The best order of 4 unequal screened charges in a linear harmonic trap

4 classical particles move on the x axis: 2 of kind A (charge q = 1, trap energy 0.5x²) and 2 of kind B (charge q = 3, trap energy 1.5x² − 1.5x). A pair at distance r adds qq′ exp(−r)/r. Find the order in the ground state, and enclose its energy E₀.

Bounds, including the cost of other orders, are rounded outwards (lower ones down, upper ones up), and the closest rival's energy down and its slack up. Percentages come from the printed bounds.

In a fixed order each pair energy is convex in x′ − x, so it lies above its tangent at trial positions, a constant force qq′ e⁻ʳ(1 + r)/r². The particles then decouple. With G the net force on one from the others and the linear term, minimizing kx²/2 − Gx, where k = q, gives E ≥ E_trial − Σ (kx − G)²/(2k) for that whole order. Take AABB at −1.6, −0.8, 0.2, 1.6. For each later particle, a row gives the distance, the pair energy and the force on that particle.
A₁ | 0.8, 0.562, 1.264 | 1.8, 0.275, 0.429 | 3.2, 0.038, 0.05
A₂ | 1, 1.104, 2.207 | 2.4, 0.113, 0.161
B₃ | 1.4, 1.585, 2.718
particle | G | kx | slack
A₁ | −1.743 | −1.6 | 0.010
A₂ | −1.104 | −0.8 | 0.046
B₃ | 1.418 | 0.6 | 0.11
B₄ | 4.429 | 4.8 | 0.023
The rows' pair energies sum to 0.875 + 1.217 + 1.585, and the trap adds 2.800. The minimum for AABB is therefore in [6.28, 6.48].

trial for AABB | lower | upper | gap/E₀
equal spacing 1.1 from −1.85, matched to the equilibrium | 3.7 | 6.9 | 50%
equilibrium rounded to 0.1 | 6.28 | 6.48 | 3.1%
equilibrium rounded to 0.01 | 6.4507 | 6.4524 | 0.026%
equilibrium rounded to 0.001 | 6.4521733 | 6.4521824 | 0.00014%

The closest rival, ABAB, taken at −1.5, −0.3, 0.6, 1.6, has the unbalanced forces −0.024, −0.162, 0.14, 0.046, so it can't go below its energy less its slack, 7.352 − 0.015 = 7.337. Certifying all 6 orders at their equilibria, in interval arithmetic, took under 0.01 s.
rank | order | spacings | E, at least
1 | AABB | 0.81, 1.06, 1.34 | 6.4521809
2 | ABAB | 1.20, 0.92, 1.00 | 7.350
3 | ABBA | 1.22, 1.29, 1.06 | 7.67
4 | BAAB | 0.89, 0.62, 0.98 | 8.66
5 | BABA | 0.92, 0.95, 1.05 | 8.91
6 | BBAA | 1.28, 0.91, 0.73 | 9.49
The first equilibrium's energy is at most 6.4521810. So 6.4521809 ≤ E₀ ≤ 6.4521810, and the ground state is AABB. Any other order costs at least 0.89 more, about 14% of E₀.